Bosons with three-body repulsion on the honeycomb bilayer at filling 1

Each site of the infinite honeycomb bilayer (one layer directly above the other) holds any number of bosons, n = b†b. A site has 3 in-plane bonds and 1 interlayer bond.
H = −Σ_in-plane K_ij − Σ_interlayer K_ij + Σ u_i, with K_ij = b_i†b_j + h.c. and u = 10n(n − 1)(n − 2).
Bound e, the lowest energy per site at mean density ⟨n⟩ = 1.

Bounds and percentage ranges are rounded outwards (lower ends down, upper ends up). Gaps and other percentages come from the printed numbers.

Anderson's bound writes H as a sum of overlapping cluster Hamiltonians h, each at least its lowest level. A chemical potential handles the density: replacing u by v = u + n shifts e by 1. Each h conserves N = Σ n, so small N can be diagonalized (levels at or near the minimum are rounded down, to certified floors). For the tail of large N, h is bounded by a sum of one-site floors, since ±K_ij ≤ n_i + n_j.
An in-plane bond has h = −K₁₂ + ¼(v₁ + v₂). On |1, 1⟩, |2, 0⟩ (symmetrized) it is [1/2, −2; −2, 1/2]. For N = 0…4 the lowest levels are 0, −0.75, −1.5001, −1.425, 0.236. For whole n the floor is 2.5n³ − 7.5n² + 4.25n ≥ 10n − 21.5 on each end, so h ≥ 10N − 43, which is at least 7 from N = 5 on.
An interlayer bond has the same h as an in-plane bond.
So e ≥ −1 + 3/2 × (−1.5001) + 1/2 × (−1.5001) ≥ −4.001.

For the star of bonds around a site, let h be 0.53u + 0.81n at the centre, plus the mean of 0.35u + 0.51n − 1.5K over its 3 in-plane neighbours, plus 0.12u + 0.17n − 0.5K for its interlayer neighbour. For N = 0…10 the lowest levels are 0, −0.56, −1.12, −1.512, −1.76, −1.8754, −1.85, −1.646, −1.17, −0.164, 1.871. For whole n the floor is 5.3n³ − 15.9n² + 9.41n ≥ 5n − 12.38 on the centre, (7/6)n³ − 3.5n² + (601/300)n ≥ 5n − 10.66 on each of 3 tips and 1.2n³ − 3.6n² + 2.07n ≥ 5n − 10.66 on one tip, so h ≥ 5N − 55.02, which is at least −0.02 from N = 11 on. The stars add up to H with u replaced by u + 1.49n, so e ≥ −1.49 − 1.8754 ≥ −3.366.

Trial states bound e from above. The best Gutzwiller product of one-site states that was found has probabilities P(0), P(1), … ≈ 0.258, 0.487, 0.253, 0.002, <0.001, … with |⟨b⟩| = 0.89. From its unrounded amplitudes, on-site energy 0.12312 and hopping −3.1721 give e ≤ −3.048. Products of clusters of 2 sites, holding all the interlayer bonds, give −3.071. Those of 4 sites, holding 1/3 of the in-plane bonds and all the interlayer bonds, give −3.097.

In the table, a cluster's bonds first have equal weights within a class, each with its share of its ends. Then each u, n and bond gets its own weight. The chemical potential is optimized for every entry. Sectors up to the listed N are certified one by one, on symmetric states, which hold the lowest level by Perron–Frobenius. Gaps from the reweighted bounds to −3.097 are relative to T = 3.21, the size of the hopping energy in the cluster product.
clusters | sites | N ≤ | states in the largest sector | e ≥ (equal) | e ≥ (reweighted) | gap | seconds
bonds | 2, 2 | 24 | 13 | −4.001 | −4.001 | 28% | 0.1
4-rings | 4 | 10 | 76 | −3.551 | −3.551 | 14% | 0.04
stars | 5 | 13 | 564 | −3.366 | −3.366 | 8.4% | 0.3
two 4-rings on one bond | 6 | 15 | 3936 | −3.378 | −3.360 | 8.2% | 0.9

Once averaged over the lattice's symmetries, a state has the same ⟨n⟩, ⟨u⟩ and ⟨K⟩ throughout each class, and reweighting exploits that. The optimum of the equally weighted two 4-rings on one bond has these uncertified averages:
part | averages | its best share of the class's u or K
α: 4 sites of degree 2 | ⟨n⟩ = 1.00, ⟨u⟩ = 0.084 | 0.38
β: 2 sites of degree 3 | ⟨n⟩ = 1.00, ⟨u⟩ = 0.093 | 0.62
4 in-plane bonds α–β | ⟨K⟩ = 1.76 | 1.00
2 interlayer bonds α–α | ⟨K⟩ = 1.68 | 0.13
1 interlayer bond β–β | ⟨K⟩ = 1.56 | 0.87
After reweighting, ⟨u⟩ = 0.092 on sites, ⟨K⟩ = 1.76 on in-plane bonds and ⟨K⟩ = 1.63 on interlayer bonds. Leaving the weights of n, of u or of the bonds unoptimized gives −3.365, −3.366 or −3.378. With all weights free, also making equivalent sites agree on every P(n) up to n = 4 gives −3.357. At the reweighted optimum (−3.360) the 6-site cluster has N = 6, and P(n) ≈ 0.253, 0.496, 0.250, 0.001, <0.001, … on a site of degree 3, against 0.256, 0.490, 0.252, 0.002, <0.001, … in the cluster product. Thus −3.357 ≤ e ≤ −3.097, and the Gutzwiller bound is too high by 1.5% to 9.7% of T.

With the hopping scaled by s, using reweighted two 4-rings on one bond:
s | e ≥ | Gutzwiller e ≤ | its largest |⟨b⟩|
1/4 | −0.821 | −0.737 | 0.86
1/2 | −1.656 | −1.492 | 0.87
3/4 | −2.502 | −2.263 | 0.88
5/4 | −4.228 | −3.848 | 0.90
3/2 | −5.105 | −4.661 | 0.90
2 | −6.881 | −6.320 | 0.92
As e is concave in s, the true hopping energy at s = 1 is at least (−6.881 + 3.097)/1 = −3.784 and at most (−3.097 + 0.821)/0.75 < −3.034.